Cutting a C₂₂H₁₆ hydrocarbon with four hexagons into fragments: lower bounds in the Hubbard model

The molecule is C₂₂H₁₆, with the SMILES C=Cc1cccc(-c2c3ccccc3cc3ccccc23)c1. Its 22 carbons, numbered in that order, have one π orbital each, and the 25 bonds are 1–2–…–21, 3–22, 7–22, 8–21, 9–14 and 16–21. The Hamiltonian is H = −t Σ hᵢⱼ + U Σ nᵢ↑nᵢ↓, where hᵢⱼ = Σσ (c†ᵢσ cⱼσ + h.c.) hops along a bond. Here t = 1 and U = 3, so energies are in units of t.

We bound E₀, the lowest energy of this finite lattice model with 22 π electrons, using interacting pieces of at most six atoms.

Bounds are rounded outwards (lower ones down, upper ones up), unless marked “about”. Gaps and percentages come from the printed numbers.

From above, the best determinant found, which breaks spin symmetry with |n↑ − n↓| up to 0.77, gives −14.582 and a matrix-product state of bond dimension 300 gives E₀ ≤ −17.024, with a hopping energy of −26.8. For a lower bound, put xᵢ = nᵢ − 1 and qᵢ = xᵢ²/2. Since Σxᵢ = 0, the on-site terms equal 3Σqᵢ. If H is cut into pieces, E₀ is at least the sum of their lowest eigenvalues, each taken over all electron numbers N and spins S (Anderson's bound).

Start with the bonds. Each term is shared equally among those of the 25 pieces that contain it. Like pieces share a row.

piece | how many | N, S | energy ≥
−h₁₂ + 3q₁ + (3/2)q₂ | 1 | 2, 0 | −1.16970
−h₂₃ + (3/2)q₂ + q₃ | 11 | 2, 0 | −1.47039
−h₄₅ + (3/2)(q₄ + q₅) | 8 | 2, 0 | −1.38601
−h₇₈ + q₇ + q₈ | 5 | 2, 0 | −1.56156

So E₀ ≥ −1.16970 − 11×1.47039 − 8×1.38601 − 5×1.56156 = −36.23987. The pieces' ground states disagree: ⟨q₂⟩ is 0.127 in {1, 2} but 0.175 in {2, 3} (the symmetry-averaged trial state has 0.127). Moving a little of a term to the piece where it contributes the higher energy raises the sum.

The next table tunes the shares, then adds a free-electron piece that spans the whole graph (its minimum is −Σ|one-electron levels|), and then lets overlapping pieces trade terms Sᵢ·Sⱼ, xᵢxⱼ and longer hops that cancel in the sum. A piece that lies inside a larger one is dropped. A linking piece is a bond that those rings miss, with its neighbours if that makes at most six.

pieces | how many | atoms in each | equal | tuned | free piece | trades | gap/hopping energy | seconds
bonds | 25 | 2 | −36.24 | −36.16 | −26.03 | −26.03 | 34% | 0.8
stars (an atom and its neighbours) | 21 | 3–4 | −22.20 | −19.91 | −19.91 | −19.79 | 10% | 2.7
connected triples | 35 | 3 | −24.37 | −22.58 | −21.44 | −21.38 | 16% | 3.5
hexagons with linking pieces | 6 | 5–6 | −20.09 | −19.56 | −19.36 | −19.06 | 7.6% | 6.9
connected sets of four | 57 | 4 | −24.38 | −19.57 | −19.57 | −18.85 | 6.8% | 19
bonds with all their neighbours | 24 | 4–6 | −22.03 | −19.22 | −19.22 | −18.29 | 4.7% | 26

For the bonds with all their neighbours, the three steps remove 56%, 0% and 19% of the equal shares' gap. The connected sets of four end above the hexagons with linking pieces, although the latter have up to six atoms. Without the free piece, the tuned bonds do worse than simply dropping U, which gives about −30.16.

Here is a whole certificate on the hexagons with linking pieces, with the shares from the column “free piece” rounded. Copies are images under the symmetry (9↔21, 10↔20, 11↔19, 12↔18, 13↔17, 14↔16). A piece's slack is its mean in the symmetry-averaged trial state less its bound.

piece | copies | N, S | energy ≥ | slack
−(h₁₂ + h₂₃) − 0.4h₃₄ − 0.6h₃,₂₂ + 3(q₁ + q₂) + 2.5q₃ − 0.1q₄ + 0.5q₂₂ | 1 | 4, 0 or 6, 0 | −2.301 | 0.144
−0.6(h₃₄ + h₆₇) − 0.4(h₃,₂₂ + h₇,₂₂) − (h₄₅ + h₅₆) + 0.5(q₃ + q₇) + 3.1(q₄ + q₆) + 3q₅ + 2.1q₂₂ | 1 | 6, 0 | −2.945 | 0.189
−0.4h₆₇ − 0.8h₇₈ − 0.5h₇,₂₂ − 0.6(h₈₉ + h₈,₂₁) − 0.1q₆ + 2.5q₇ + 3.1q₈ + 0.5(q₉ + q₂₁) + 0.4q₂₂ | 1 | 6, 0 | −2.037 | 0.378
−0.2(h₉,₁₄ + h₁₆,₂₁) − 0.6(h₁₄,₁₅ + h₁₅,₁₆) − 0.1q₈ + 0.3(q₉ + q₂₁) + 1.3(q₁₄ + q₁₆) + 3q₁₅ | 1 | 5, 1/2 or 7, 1/2 | −1.088 | 0.369
−0.8h₉,₁₀ − 0.4h₉,₁₄ − (h₁₀,₁₁ + h₁₁,₁₂ + h₁₂,₁₃) − 0.7h₁₃,₁₄ + 2.2q₉ + 3(q₁₀ + q₁₁ + q₁₂ + q₁₃) + 1.7q₁₄ | 2 | 6, 0 | −3.477 | 0.421
−0.2(h₇₈ + h₉,₁₀ + h₂₀,₂₁) − 0.1h₇,₂₂ − 0.4(h₈₉ + h₈,₂₁ + h₉,₁₄ + h₁₄,₁₅ + h₁₅,₁₆ + h₁₆,₂₁) − 0.3(h₁₃,₁₄ + h₁₆,₁₇) | 1 | free | −4.181 | 0.559

So E₀ ≥ −2.301 − 2.945 − 2.037 − 1.088 − 2×3.477 − 4.181 = −19.506. The slacks of all copies add up to 2.481, which is this certificate's gap up to rounding, and 34% of that lies in the piece on {9, 10, 11, 12, 13, 14} and its image. The best entry in the table of all the cuts gives −18.29 ≤ E₀ ≤ −17.024.